Weighted cluster bounds for the pair-hopping model on the distorted diamond chain at n = 1

Spin-½ electrons move on an infinite one-dimensional lattice with sites A, B and C in each cell. Each cell's bonds, with the far end's cell offset in brackets, are of two types:
  α (strong sides): A–B, C–A(1), with t = 1, W = −1
  β (weak sides): A–C, B–A(1), with t = 0.7, W = −0.49
Coordination numbers are 4 for A, and 2 for B and C.

  H = Σ_bonds [−t T_ij − W P_ij],

with T_ij = Σ_σ (c†_iσ c_jσ + h.c.) and P_ij = c†_i↑ c†_i↓ c_j↓ c_j↑ + h.c. There is n = 1 electron per site, and e is the ground-state energy per site. How well do clusters of 2 to 7 sites bound e from below?

Bounds are rounded outwards (lower ones down, upper ones up), and levels are rounded down unless marked “about”. Unless stated otherwise, gaps and percentages come from the printed numbers.

Single bonds. First write H as a sum of two-site operators h.
  α, 2 per cell (1 = A, 2 = B): h = −T_12 + P_12. Its covalent and even ionic singlets form [[0, −2], [−2, 1]]. With N = 0 to 4 electrons the lowest levels are 0, −1, 0.5 − 0.5√17 ≥ −1.5616, −1 and 0.
  β, 2 per cell (1 = A, 2 = C): h = −0.7 T_12 + 0.49 P_12. Its covalent and even ionic singlets form [[0, −1.4], [−1.4, 0.49]]. The levels are 0, −0.7, 0.245 − 0.035√1649 ≥ −1.1763, −0.7 and 0.
The minima add, so e ≥ [2 × (−1.5616) + 2 × (−1.1763)]/3 ≥ −1.8253.

Upper bounds come from trial states. Uncorrelated sites, filled at random, have energy 0. A Hartree–Fock state with no appreciable local spins and about equal densities on equivalent sites gives e ≤ −0.9339. Matrix-product states of bond dimension 16, 40 and 100 give e ≤ −0.9907, −1.0009 and −1.0043. A gap is the distance from a lower bound to −1.0043, relative to the energy 1.0043 gained over the uncorrelated sites.

Anderson's clusters. Averaging a ground state over the lattice's symmetries keeps its energy and gives equivalent terms equal means. The equivalent sites are B ~ C. So if a cluster operator h has the same total coefficient, for each type of term, as one cell of H, then 3e = ⟨h⟩, which is at least the lowest level λ of h over all sectors of particle number and Sᶻ. Particle–hole symmetry makes a chemical potential unnecessary. A cluster's means refer to the lowest state of h, or to a mixture if there are several. The table gives the lower bound on e when each total is shared equally, and when the shares are optimized. Sites are named by position, so B1 is site B of cell 1.
row | sites | shape | bonds | largest sector | equal weights | optimized | gap | seconds
(a) | A0 B0 C0 | path | 1α 1β | 9 | −1.4187 | −1.4187 | 41% | <0.1
(b) | A0 B0 A1 | path | 1α 1β | 9 | −1.4187 | −1.4187 | 41% | <0.1
(c) | A0 B0 C0 A1 | 4-ring | 2α 2β | 36 | −1.2684 | −1.2684 | 26% | <0.1
(d) | A0 B0 C0 A1 B1 | 4-ring, one dangling site | 3α 2β | 100 | −1.1666 | −1.1335 | 13% | 0.1
(e) | C0 A1 B1 C1 A2 B2 | 4-ring, two dangling sites | 4α 2β | 400 | −1.1434 | −1.1118 | 11% | 0.2
(f) | A0 B0 C0 A1 B1 C1 | 4-ring, two dangling sites | 3α 3β | 400 | −1.1229 | −1.0768 | 7.2% | 0.5
(g) | A0 B0 C0 A1 B1 C1 A2 | two 4-rings | 4α 4β | 1225 | −1.1298 | −1.0621 | 5.8% | 0.7
With equal weights (g) loses to some smaller cluster. Optimized, (e) with 6 sites beats every equal-weight row.

Number the sites as listed, from 1. Row (d) has bonds α 12 34 45, β 13 24. Its optimized weights round to
  h = −0.34 T_12 − 0.91 T_34 − 0.75 T_45 − 0.34 T_13 − 1.06 T_24 + 0.09 P_12 + 0.85 P_34 + 1.06 P_45 + 0.07 P_13 + 0.91 P_24.
With 0, 1, 2, … electrons the lowest levels are about 0.00, −1.64, −3.02, −3.23, −3.400, −3.380, −3.400, −3.23, −3.02, −1.64, 0.00. The proved minimum gives e ≥ −3.4005/3 = −1.1335.

Row (e) has bonds α 12 23 45 56, β 24 35. Its optimized weights round to
  h = −0.76(T_12 + T_56)/2 − 1.24(T_23 + T_45)/2 − 1.4(T_24 + T_35)/2 + 1.05(P_12 + P_56)/2 + 0.95(P_23 + P_45)/2 + 0.98(P_24 + P_35)/2.
The levels are about 0.00, −1.37, −2.57, −2.93, −3.335, −3.292, −3.335, −3.292, −3.335, −2.93, −2.57, −1.37, 0.00. The proved minimum gives e ≥ −3.3354/3 = −1.1118.

Row (f) has bonds α 12 34 45, β 13 24 46. Its optimized weights round to
  h = −0.18 T_12 − 0.97 T_34 − 0.85 T_45 − 0.21 T_13 − 0.67 T_24 − 0.52 T_46 + 0.2 P_12 + 0.91 P_34 + 0.89 P_45 + 0.18 P_13 + 0.38 P_24 + 0.42 P_46.
The levels are about 0.00, −1.56, −2.89, −3.05, −3.200, −3.199, −3.230, −3.199, −3.200, −3.05, −2.89, −1.56, 0.00. The proved minimum gives e ≥ −3.2304/3 = −1.0768.

Row (g) has bonds α 12 34 45 67, β 13 24 46 57. In its certificate, h is the sum over rows of the coefficient times the average of the operators.
operators | equal share | mean at equal shares (uncertified) | optimized coefficient, rounded
T_ij on α bonds, total −2:
  T_12, T_67 | 1/2 | 1.17 | −0.29
  T_34, T_45 | 1/2 | 0.83 | −1.71
T_ij on β bonds, total −1.4:
  T_13, T_57 | 1/2 | 1.04 | −0.25
  T_24, T_46 | 1/2 | 0.70 | −1.15
P_ij on α bonds, total 2:
  P_12, P_67 | 1/2 | −0.02 | 0.21
  P_34, P_45 | 1/2 | −0.10 | 1.79
P_ij on β bonds, total 0.98:
  P_13, P_57 | 1/2 | −0.04 | 0.07
  P_24, P_46 | 1/2 | −0.07 | 0.91
The levels are about 0.00, −1.47, −2.73, −2.89, −3.07, −3.08, −3.186, −3.146, −3.186, −3.08, −3.07, −2.89, −2.73, −1.47, 0.00. The proved minimum gives e ≥ −3.1862/3 ≥ −1.0621. Equal weights let ⟨T_13⟩ exceed ⟨T_24⟩ by 0.34, and the optimum brings both to about 0.81.

Reweighting (g) gains 0.0677, or 54% of its gap at equal weights. By the unrounded bounds of separate runs, reweighting only T_ij gives 33% of that gain and only P_ij gives 1%.

The gap 0.0578 of (g) splits among the terms of H by the difference of their uncertified means:
term | coefficient per site | mean in the bound | in the best trial state | part of the gap
T_ij on α bonds | −2/3 | 0.975 | 0.939 | 0.024
T_ij on β bonds | −7/15 | 0.809 | 0.723 | 0.040
P_ij on α bonds | 2/3 | −0.034 | −0.038 | −0.003
P_ij on β bonds | 49/150 | −0.037 | −0.047 | −0.003

Result: −1.0621 ≤ e ≤ −1.0043, a gap of 5.8%. The lower bound comes from row (g), as worked above. The best mean-field energy found, −0.9339, is too high by 0.0704 to 0.1282.